The ground-state spin of spins 1 and 3/2 on a Möbius ladder with 5 rungs

Sites 1, 4, 5, 6, 9, 10 have spin s = 3/2; sites 2, 3, 7, 8 have spin s = 1. H = Σ J Sᵢ·Sⱼ over 15 bonds:
J = 2 on 1–2, 1–10, 3–4, 4–5, 5–6, 6–7, 8–9, 9–10
J = 1 on 1–6, 2–7, 3–8, 4–9, 5–10
J = −1 on 2–3, 7–8
Without diagonalizing, which total spin from 0 to 13 has the least energy E(S)? M is the total Sᶻ.

Bounds are rounded outwards (lower ones down, upper ones up). Differences and the percentage come from the printed bounds.

Lieb–Mattis fails on the loop 1–2–3–4–5–6–1, with its 5 antiferromagnetic bonds. A best collinear state turns 2, 4, 6, 8, 10 down and frustrates 2–3, 7–8, for an energy −40.75 + 2×2 = −36.75 and |M| = 0.

S(A) sums the spins on the sites A, and a ⊗ b → c gives the sizes of two spins and of their sum. In a coupled state Sᵢ acts as gᵢS(A) (projection theorem), with g = 1 at first. Joining A to B adds the energy K times the product S(A)·S(B), where K = Σ J gᵢgⱼ over the bonds between them:
  Align S(2,6) to 5/2: g = 2/5 for s = 1 and 3/5 for s = 3/2.
  Align S(4,8) to 5/2: g = 2/5 for s = 1 and 3/5 for s = 3/2.
  Align S(5,9) to 3: g = 1/2.
  S(2,6) with S₇, 5/2 ⊗ 1 → 3/2: product (3.75 − 8.75 − 2)/2 = −3.5, K = 1×(2/5) + 2×(3/5) = 1.6, energy −5.6; g scales by (8.75 − 3.5)/3.75 = 7/5 and −2/5.
  S(2,6,7) with S₁₀, 3/2 ⊗ 3/2 → 3: product (12 − 3.75 − 3.75)/2 = 2.25, K = 0, energy 0; g scales by 1/2 and 1/2.
  S₁ with S(2,6,7,10), 3/2 ⊗ 3 → 3/2: product (3.75 − 3.75 − 12)/2 = −6, K = 2×(7/25) + 1×(21/50) + 2×(1/2) = 1.98, energy −11.88; g scales by (3.75 − 6)/3.75 = −3/5 and 8/5.
  S₃ with S(4,8), 1 ⊗ 5/2 → 3/2: product (3.75 − 2 − 8.75)/2 = −3.5, K = 2×(3/5) + 1×(2/5) = 1.6, energy −5.6; g scales by (2 − 3.5)/3.75 = −2/5 and 7/5.
  S(1,2,6,7,10) with S(3,4,8), 3/2 ⊗ 3/2 → 3: product (12 − 3.75 − 3.75)/2 = 2.25, K = −1×(−2/5)×(56/125) − 1×(−8/25)×(14/25) = 0.3584, energy 0.8064; g scales by 1/2 and 1/2.
  S(1,2,3,4,6,7,8,10) with S(5,9), 3 ⊗ 3 → 0: product (0 − 12 − 12)/2 = −12, K = 2×(21/50)×(1/2) + 1×(21/50)×(1/2) + 2×(42/125)×(1/2) + 2×(7/25)×(1/2) + 1×(2/5)×(1/2) + 2×(2/5)×(1/2) = 1.846, energy −22.152.
So min E ≤ −2×5.6 − 11.88 + 0.8064 − 22.152 = −44.4256, with S = 0. A matrix-product state certifies E(0) ≤ −46.828. Any sector with a lower bound above that is out.

Split H − (36/7)M into solvable pieces, whose minima add up to a lower bound. M′ is a piece's own M:
  −S₂·S₃ is least at 1 ⊗ 1 → 2: −1; likewise S₇·S₈
  (1/7) S₂·S₇ − (2/7)M′ is least at 1 ⊗ 1 → 1: (1/7)×(−1) − (2/7)×1 = −3/7; likewise S₃·S₈
  (8/7) S₁·S(2,10) − (16/7)M′ is least at 3/2 ⊗ 5/2 → 1: (8/7)×(−21/4) − (16/7)×1 = −58/7; likewise S₄·S(3,5), S₆·S(5,7) and S₉·S(8,10)
  (5/14) S₅·S(4,6) is least at 3/2 ⊗ 3 → 3/2: (5/14)×(−6) = −15/7; likewise S₁₀·S(1,9)
  (5/14) S₅·S(4,6,10) is least at 3/2 ⊗ 9/2 → 3: (5/14)×(−33/4) = −165/56; likewise S₁₀·S(1,5,9)
  (1/7) S(1,5)·S(6,10) − (2/7)M′ is least at 3 ⊗ 3 → 1: (1/7)×(−11) − (2/7)×1 = −13/7; likewise S(4,10)·S(5,9)
  (6/7) S(1,7)·S(2,6) − (18/7)M′ is least at 5/2 ⊗ 5/2 → 2: (6/7)×(−23/4) − (18/7)×2 = −141/14; likewise S(3,9)·S(4,8)
Bonds in several pieces get their full J: 8/7 + 6/7 = 2 on 1–2; 6/7 + 1/7 = 1 on 1–6, 2–7; 8/7 + 2×5/14 + 1/7 = 2 on 1–10; 2×5/14 + 2×1/7 = 1 on 5–10 (and bonds equivalent by symmetry). The pieces' fields total 18/7 + 16/7 + 2/7 = 36/7 on 1, 2, 3, 4, 6, 7, 8, 9; 2×16/7 + 2×2/7 = 36/7 on 5, 10. The sum is −2×1 − 2×3/7 − 4×58/7 − 2×15/7 − 2×165/56 − 2×13/7 − 2×141/14 = −1961/28, so at M = S, E(S) ≥ −1961/28 + (36/7)S. That reaches −46.828 at S ≈ 4.51, and excludes S ≥ 5.

A moment bound minimizes ⟨H⟩ requiring only ⟨O†O⟩ ≥ 0 for spin polynomials O of a given degree (at degree 3, scalars and vectors on connected sites), and that S² acts as S(S+1) in the moments used. Optimality adds two facts about a sector's lowest state: ⟨[H, Sᵢ·Sⱼ×Sₖ]⟩ = 0, and ⟨[O, [H, O]]⟩ ≥ 0 for O = Σ c Sᵢ·Sⱼ. Certified bounds on E(S) (costs are for S = 0), with a dash where one wasn't run:
S | multiplets | degree 1 (15 moments, <0.1 s) ≥ | degree 2 (300, 0.2 s) ≥ | + optimality (300, 0.3 s) ≥ | + degree 3 (1610, 4 s) ≥ | trial ≤
0 | 1818 | −63.449 | −47.261 | −47.149 | −46.871 | −46.828
1 | 5002 | −62.819 | −46.562 | −46.433 | −46.106 | −45.950
2 | 7005 | −61.556 | −45.078 | – | – | –
3 | 7533 | −59.650 | −42.737 | – | – | –
4 | 6777 | −57.081 | −39.487 | – | – | –
The spins not listed are already excluded.

Degree 1 removes none; degree 2 removes S = 1 to 4. E(0) is enclosed to 0.043 (0.092% of 46.828). So the ground state has S = 0, as the collinear state suggests. The lowest level of another spin lies between −46.106 + 46.828 = 0.722 and −45.95 + 46.871 = 0.921 higher.

Uncertified, symmetrized ⟨Sᵢ·Sⱼ⟩ at S = 0 in the last relaxation (trial state in brackets), for one bond of each symmetry class: −2.07 (−2.07) on 1–2, −2.27 (−2.28) on 1–6, −2.69 (−2.68) on 1–10, −0.31 (−0.33) on 2–3, −1.29 (−1.29) on 2–7, −2.32 (−2.34) on 5–10.